Temple's inequality for two electrons on a square with a triangular roof

The bonds ⟨ij⟩ are 1–2, 1–4, 1–5, 2–3, 2–5, 3–4. An up and a down electron hop with amplitude −t, and have energy U on the same site and V on bonded sites. Enclose the lowest eigenvalue E₀ for
  (a) t = 1; U = 4; V = −2
  (b) t = 1 on 1–5, 2–5 and 2 elsewhere; U = 2; V = 2

Bounds on energies and overlaps are rounded outwards (lower ones down, upper ones up). Percentages come from the rounded numbers as printed.

(a) Let ψ depend on the particles' sites, in the order named. No off-diagonal element is positive, so by Perron–Frobenius some ground state is nonnegative and has every symmetry. Up to the site permutation (1 2)(3 4), and exchanging the electrons, the amplitudes (with their weights) are ψ₁ on [1,1] (2), ψ₂ on [1,2] (2), ψ₃ on [1,3] (4), ψ₄ on [1,4] (4), ψ₅ on [1,5] (4), ψ₆ on [3,3] (2), ψ₇ on [3,4] (2), ψ₈ on [3,5] (4), ψ₉ on [5,5] (1). The weight w counts the configurations that share an amplitude. H is symmetric for the squared norm Σ wψ², and ⟨H⟩ = Σ wψ(Hψ)/Σ wψ². On the amplitudes, H acts as
  (Hψ)₁ = 4ψ₁ − 2ψ₂ − 2ψ₄ − 2ψ₅
  (Hψ)₂ = −2ψ₁ − 2ψ₂ − 2ψ₃ − 2ψ₅
  (Hψ)₃ = −ψ₂ − 2ψ₄ − ψ₇ − ψ₈
  (Hψ)₄ = −ψ₁ − 2ψ₃ − 2ψ₄ − ψ₆ − ψ₈
  (Hψ)₅ = −ψ₁ − ψ₂ − 3ψ₅ − ψ₈ − ψ₉
  (Hψ)₆ = −2ψ₄ + 4ψ₆ − 2ψ₇
  (Hψ)₇ = −2ψ₃ − 2ψ₆ − 2ψ₇
  (Hψ)₈ = −ψ₃ − ψ₄ − ψ₅ − ψ₈
  (Hψ)₉ = −4ψ₅ + 4ψ₉

Delete row and column 2. What is left maps (2, 4, 5, 4, 2, 4, 4, 2) to (−10, −18, −26, −20, −10, −20, −17, −8), so none of its levels is below the smallest entry-by-entry ratio of the second vector to the first (Barta). By interlacing, the second level of these equations is at least β = −26/5. Then ⟨(H − E₀)(H − β)⟩ ≥ 0 gives E₀ ≥ ⟨H⟩ − σ²/(β − ⟨H⟩), for a state of variance σ² with ⟨H⟩ < β (Temple), while E₀ ≤ ⟨H⟩.

ψ = (2, 4, 2, 2, 3, 1, 2, 2, 1) has Hψ = (−10, −22, −12, −13, −18, −4, −10, −9, −8), and
  ⟨ψ|ψ⟩ = 8 + 32 + 16 + 16 + 36 + 2 + 8 + 16 + 1 = 135
  ⟨ψ|Hψ⟩ = −40 − 176 − 96 − 104 − 216 − 8 − 40 − 72 − 8 = −760
  ⟨Hψ|Hψ⟩ = 200 + 968 + 576 + 676 + 1296 + 32 + 200 + 324 + 64 = 4336
So ⟨H⟩ = −760/135 = −152/27 ≤ −5.6296 and σ² = 4336/135 − (760/135)² ≈ 0.4258. In terms of the three sums, Temple's bound is (β⟨ψ|Hψ⟩ − ⟨Hψ|Hψ⟩)/(β⟨ψ|ψ⟩ − ⟨ψ|Hψ⟩), so E₀ ≥ [−(26/5)·(−760) − 4336]/[−(26/5)·135 + 760] = −192/29 ≥ −6.6207.

ψ = (8, 16, 8, 9, 13, 3, 6, 6, 5) has Hψ = (−44, −90, −46, −51, −74, −18, −34, −36, −32), and
  ⟨ψ|ψ⟩ = 128 + 512 + 256 + 324 + 676 + 18 + 72 + 144 + 25 = 2155
  ⟨ψ|Hψ⟩ = −704 − 2880 − 1472 − 1836 − 3848 − 108 − 408 − 864 − 160 = −12280
  ⟨Hψ|Hψ⟩ = 3872 + 16200 + 8464 + 10404 + 21904 + 648 + 2312 + 5184 + 1024 = 70012
So ⟨H⟩ = −12280/2155 = −2456/431 ≤ −5.6983 and σ² = 70012/2155 − (12280/2155)² ≈ 0.0167. Then E₀ ≥ [−(26/5)·(−12280) − 70012]/[−(26/5)·2155 + 12280] = −1026/179 ≥ −5.7319. This state's squared overlap with the ground state is at least (β − ⟨H⟩)/(β − E₀) (Eckart), and so by the lower bound at least 0.936.

Hence −5.7319 ≤ E₀ ≤ −5.6983, a gap of 0.91% of the trial energy's depth below the best unsymmetrized configuration (at −2). Numerically (uncertified) E₀ ≈ −5.7013, so the lower bound has 91% of the slack.

(b) Now
  (Hψ)₁ = 2ψ₁ − 4ψ₂ − 4ψ₄ − 2ψ₅
  (Hψ)₂ = −4ψ₁ + 2ψ₂ − 4ψ₃ − 2ψ₅
  (Hψ)₃ = −2ψ₂ − 4ψ₄ − 2ψ₇ − ψ₈
  (Hψ)₄ = −2ψ₁ − 4ψ₃ + 2ψ₄ − 2ψ₆ − ψ₈
  (Hψ)₅ = −ψ₁ − ψ₂ − 2ψ₈ − ψ₉
  (Hψ)₆ = −4ψ₄ + 2ψ₆ − 4ψ₇
  (Hψ)₇ = −4ψ₃ − 4ψ₆ + 2ψ₇
  (Hψ)₈ = −ψ₃ − ψ₄ − 2ψ₅ − 2ψ₈
  (Hψ)₉ = −4ψ₅ + 2ψ₉

Delete row and column 3. What is left maps (5, 4, 3, 4, 3, 2, 4, 3) to (−26, −20, −14, −20, −14, −8, −19, −10), so β = −26/5.

ψ = (3, 4, 4, 3, 2, 3, 3, 2, 1) has Hψ = (−26, −24, −28, −24, −12, −18, −22, −15, −6), and
  ⟨ψ|ψ⟩ = 18 + 32 + 64 + 36 + 16 + 18 + 18 + 16 + 1 = 219
  ⟨ψ|Hψ⟩ = −156 − 192 − 448 − 288 − 96 − 108 − 132 − 120 − 6 = −1546
  ⟨Hψ|Hψ⟩ = 1352 + 1152 + 3136 + 2304 + 576 + 648 + 968 + 900 + 36 = 11072
So ⟨H⟩ = −1546/219 ≤ −7.0593 and σ² = 11072/219 − (1546/219)² ≈ 0.7225. Then E₀ ≥ [−(26/5)·(−1546) − 11072]/[−(26/5)·219 + 1546] = −3791/509 ≥ −7.4480.

ψ = (10, 11, 12, 10, 5, 8, 9, 6, 2) has Hψ = (−74, −76, −86, −70, −35, −60, −62, −44, −16), and
  ⟨ψ|ψ⟩ = 200 + 242 + 576 + 400 + 100 + 128 + 162 + 144 + 4 = 1956
  ⟨ψ|Hψ⟩ = −1480 − 1672 − 4128 − 2800 − 700 − 960 − 1116 − 1056 − 32 = −13944
  ⟨Hψ|Hψ⟩ = 10952 + 11552 + 29584 + 19600 + 4900 + 7200 + 7688 + 7744 + 256 = 99476
So ⟨H⟩ = −13944/1956 = −1162/163 ≤ −7.1288 and σ² = 99476/1956 − (13944/1956)² ≈ 0.0366. Then E₀ ≥ [−(26/5)·(−13944) − 99476]/[−(26/5)·1956 + 13944] ≥ −7.1478. This state's squared overlap with the ground state is at least 0.990.

Hence −7.1478 ≤ E₀ ≤ −7.1288, a gap of 0.27% of the trial energy's depth below the best unsymmetrized configuration (at 0). Numerically E₀ ≈ −7.1317, so the lower bound has 85% of the slack.